8 + 1 unequal charges on the sphere S² with the logarithmic repulsion −ln r

9 classical particles lie on the unit sphere in ℝ³: 8 of kind A with charge q = 1 and 1 of kind B with charge q = 4. A pair at chord distance r has the energy qq′ times −ln r. Enclose the lowest total energy E₀.

Bounds are rounded outwards (lower ones down, upper ones up). Unless stated otherwise, gaps come from the printed bounds.

With t = x·y = 1 − r²/2, two unit charges have f(t) = −½ ln(2 − 2t). The zonal polynomials of S² are P₁ = t, P₂ = (3t² − 1)/2, P₃ = (5t³ − 3t)/2, P₄ = (35t⁴ − 30t² + 3)/8, … By the addition theorem, Σ_ij z_i z_j P_k(t_ij) ≥ 0 for any weights z.

First take z = q. Then any h = Σ c_k P_k ≤ f with c₁, c₂, … ≥ 0 gives E₀ ≥ [144c₀ − 24h(1)]/2, as Σq = 12 and Σq² = 24. That is the Delsarte–Yudin problem for M = 6 equal particles. If their low multipoles vanished, a particle's partners would have Σ t^j = M⟨t^j⟩ − 1, with the uniform average ⟨t^j⟩, that is −1, 1, −1, … The best h of degree m touches f at the nodes t of their Gauss or Radau rule, with weights w, and proves 12 Σ w f. The table uses the unrounded t and w.
m | t (w) | f(t) | lower bound
1 | −1/5 (5) | −0.4377 | −26.27
2 | −1 (1), 0 (4) | −0.6931, −0.3466 | −24.96

A single h touches f at the same t for all pairs, whatever their charges. Instead give pairs of the kinds a and b their own h_ab = c_ab + Σ G_k[a, b] P_k ≤ f. If the matrices G_k are positive semidefinite, each multipole term T_k = ½ Σ_ij q_i q_j G_k[a_i, a_j] P_k(t_ij) is nonnegative, and E is a constant plus Σ_pairs qq′(f − h_ab) + Σ T_k. A certificate of degree 3, checked in interval arithmetic, is
h_AA = −0.24988 + 0.6072 P₁ + 0.2105 P₂ + 0.0671 P₃
h_AB = −0.31834 + 0.4459 P₁ + 0.0647 P₂ − 0.0063 P₃
The lone B has no pair of its own, and G_k[B, B] = 0.3275, 0.0199, 0.0006. The G_k pass an exact positivity test, with determinants 3.1×10⁻⁵, 2.9×10⁻⁶, 5.7×10⁻⁷. The constant is qq′c_ab for each pair, less ½q² Σ_k G_k[a, a] for each particle:
E₀ ≥ 28 × (−0.24988) + 32 × (−0.31834) − 4 × 0.8848 − 8 × 0.348 = −23.50672.

Semidefinite programs give the best certificates. The middle columns are the dual optimum's nearest shell with at least 0.05 partners, as t (partners), and are uncertified.
degree | A around A | A around B | lower bound | seconds
1 | 0.008 (7) | −0.364 (8) | −25.65 | 0.06
2 | 0.298 (5.56) | −0.337 (7.36) | −24.020 | 0.1
3 | 0.416 (4.26) | −0.216 (6.45) | −23.505 | 0.1
4 | 0.463 (3.71) | −0.159 (5.66) | −23.3813 | 0.2
7 | 0.463 (3.71) | −0.159 (5.66) | −23.3813 | 0.2
14 | 0.461 (3.72) | −0.153 (5.6) | −23.3803 | 0.5

The best of 800 numerical descents (point group C2v) has its nearest pairs in these ranges (up to four in a row).
pairs | t (partners) | energy of all such pairs
A around A | 0.59 to 0.54 (1.25), 0.48 (1), 0.42 (0.5), 0.3 (1) | −7.67536
A around B | −0.11 (4), −0.34 (2), −0.89 (2) | −15.66086
So −23.3803 ≤ E₀ ≤ −23.3362. Relative to the correlation energy (the 11.75 saved over random positions), the gap is 14% with a single h of degree 2, and with matrices 20% at degree 1, 5.8% at 2, 1.4% at 3, 0.38% at 4, 0.38% at 7 and 0.38% at 14.

From unrounded values, the last gap comes from f − h on AA pairs (34%), T₉ (19%), T₄ (18%), T₂ (16%) and other terms, each no larger (13% in all). In the degree-14 certificate, the top eigenvectors of G₁, G₂, …, times the charges, weight a B 2.91, 1.17, −0.56, −1.55 times as much as an A, against the charge ratio 4.